Bounds from concavity in the extended Hubbard model of poly(2,5-pyrazinylene sulfide)

An infinite chain of C4H2N2S units is modelled by one π orbital on each of the sites A, C, D, F (carbon); B, E (imine nitrogen); G (sulfur). Each cell's bonds, with the far end's cell offset in brackets, are of four types:
  α: A–B, D–E, with t = 2.4
  β: A–F, C–D, with t = 2.4
  γ: B–C, E–F, with t = 2.4
  δ: D–G, G–A(1), with t = 1.7
Coordination numbers are 3 for A and D, and 2 for B, C, E, F and G.

  H = Σ_bonds [−t T_ij + V q_i q_j] + Σ_sites [(U/2) q_i² + ε q_i],

with T_ij = Σ_σ (c†_iσ c_jσ + h.c.) and q_i = n_i − Z_i. Here V = 5 and U = 11; ε = 0, Z = 1 on A, C, D and F; ε = −1.2, Z = 1 on B and E; ε = 0, Z = 2 on G. Energies are in eV. There are n = 9/7 electrons per site, or 9 per cell (the neutral chain has 8 per cell, so it is doped), and e is the ground-state energy per site. What do energy bounds at other values of U prove about w = ⟨∂H/∂U⟩ per site, in any ground state at U = 11?

Bounds on e and w are rounded outwards (lower ones down, upper ones up). Gaps come from the printed numbers.

Here w = (1/7)⟨q_i² on A and D⟩ + (1/7)⟨q_i² on B and E⟩ + (1/7)⟨q_i² on C and F⟩ + (1/14)⟨q_i² on G⟩, averaged over equivalent terms. The ground state at U = 11 is a trial state at any other U, so e(U) ≤ e(11) + (U − 11)w. A lower bound at a larger U therefore limits w from below, and one at a smaller U from above.

Lower bounds come from Anderson's argument. In a symmetry-averaged state equivalent terms have equal means, so one cell of H − μ Σ q_i has the same mean as any cluster operator h with the same total coefficient for each type of term. That mean is at least the lowest level of h over all particle numbers, or the sum of these if several clusters share h. The equivalent sites are A ~ D, B ~ E and C ~ F. The coefficients are optimized on the sites A0 B0 C0 D0 (I) and C0 D0 E0 G0 (II), and then on G0 A1 B1 C1 D1 E1 F1 G1, in 6 s a point. Sites are named by position, so B1 is site B of cell 1. Upper bounds are from matrix-product states of bond dimension up to 56. The gap between the two is given relative to the energy that the upper bound gains over uncorrelated sites, filled at random so as to minimize just the on-site terms.

At U = 11, with sites numbered from 1 as listed, the coefficients on four sites, at μ = 4.93, round to
  h on I = −2.71 T_12 − 2.69 T_34 − 4.8 T_23 + 1.35 q_1² + 1.44 q_4² + 9.56 q_2² + 9.68 q_3² + 4.48 q_1 q_2 + 4.86 q_3 q_4 + 10 q_2 q_3 − 10.38 q_2 − 2.46 q_1 − 1.88 q_4 − 8.81 q_3.
  h on II = −2.09 T_23 − 2.11 T_12 − 3.4 T_24 + 8.21 q_2² + 1.44 q_3² + 1.32 q_1² + 5.5 q_4² + 5.52 q_2 q_3 + 5.14 q_1 q_2 + 10 q_2 q_4 − 1.88 q_3 − 5.52 q_2 − 1.05 q_1 − 4.93 q_4.
With 0, 1, 2, … electrons the lowest levels are about 64.90, 25.95, 0.31, −6.78, −11.246, −11.249, −10.21, −2.22, 17.84 on I; 81.94, 36.49, 6.23, −4.20, −5.650, −5.656, −5.664, −1.82, 13.18 on II. The proved minima give e ≥ [−11.2493 − 5.6638 + 4.93]/7 ≥ −1.712.

At U = 22, the coefficients on four sites, at μ = 8.02, round to
  h on I = −2.98 T_12 − 2.96 T_34 − 4.8 T_23 + 5.56 q_1² + 5.79 q_4² + 17.18 q_2² + 18.14 q_3² + 4.13 q_1 q_2 + 5.77 q_3 q_4 + 10 q_2 q_3 − 14.08 q_2 − 3.82 q_1 − 4.01 q_4 − 13.1 q_3.
  h on II = −1.82 T_23 − 1.84 T_12 − 3.4 T_24 + 10.65 q_2² + 4.82 q_3² + 3.86 q_1² + 11 q_4² + 5.87 q_2 q_3 + 4.23 q_1 q_2 + 10 q_2 q_4 − 4.36 q_3 − 8.21 q_2 − 2.94 q_1 − 8.02 q_4.
The levels are about 101.58, 50.27, 15.18, 4.03, −5.818, −5.815, −3.08, 6.92, 31.56 on I; 124.98, 71.38, 31.60, 12.46, 3.07, −2.837, −2.841, 0.05, 13.92 on II. The proved minima give e ≥ [−5.8179 − 2.8407 + 8.02]/7 ≥ −0.092. A separate certificate, not shown, has less rounded coefficients, and its own minima over all particle numbers give −0.091.

The table's other lower bounds, including all those on 8 sites, come from separate certificates that are not shown. Unless stated otherwise, what follows uses the better lower bound in each row.
U | lower bound, 4 sites | lower bound, 8 sites | upper bound | uncorrelated sites | gap
0 | −4.792 | −4.365 | – | – | –
2.75 | −3.781 | −3.293 | – | – | –
5.5 | −2.970 | −2.516 | −2.443 | 0.221 | 2.7%
8.25 | −2.287 | −1.860 | – | – | –
11 | −1.712 | −1.311 | −1.258 | 0.614 | 2.8%
16.5 | −0.801 | −0.463 | – | – | –
22 | −0.091 | 0.181 | 0.213 | 1.400 | 2.7%
33 | 1.025 | 1.211 | – | – | –
44 | 1.970 | 2.110 | – | – | –

The chords from U = 11 are:
  to 0: w ≤ (−1.258 + 4.365)/11 ≤ 0.283
  to 2.75: w ≤ (−1.258 + 3.293)/8.25 ≤ 0.247
  to 5.5: w ≤ (−1.258 + 2.516)/5.5 ≤ 0.229
  to 8.25: w ≤ (−1.258 + 1.860)/2.75 ≤ 0.219
  to 16.5: w ≥ (−0.463 + 1.258)/5.5 ≥ 0.144
  to 22: w ≥ (0.181 + 1.258)/11 ≥ 0.130
  to 33: w ≥ (1.211 + 1.258)/22 ≥ 0.112
  to 44: w ≥ (2.110 + 1.258)/33 ≥ 0.102
So 0.144 ≤ w ≤ 0.219, from U = 16.5 and 8.25. The trial state has 0.179 (uncertified). With four sites the range is 0.106 to 0.306.

At U = 5.5 the best chords go to 8.25 and 2.75: w ≥ (−1.860 + 2.443)/2.75 ≥ 0.212 and w ≤ (−2.443 + 3.293)/2.75 ≤ 0.310, against 0.254 in the trial state.
At U = 22 the best chords go to 33 and 16.5: w ≥ (1.211 − 0.213)/11 ≥ 0.090 and w ≤ (0.213 + 0.463)/5.5 ≤ 0.123, against 0.104 in the trial state.
Thus w falls by at least 0.089 from U = 5.5 to 22. Concavity also fills in the table: e(13.75) is at least the average of −1.311 and −0.463, so at least −0.887, and at most −1.258 + 2.75 × (0.219) ≤ −0.655 eV.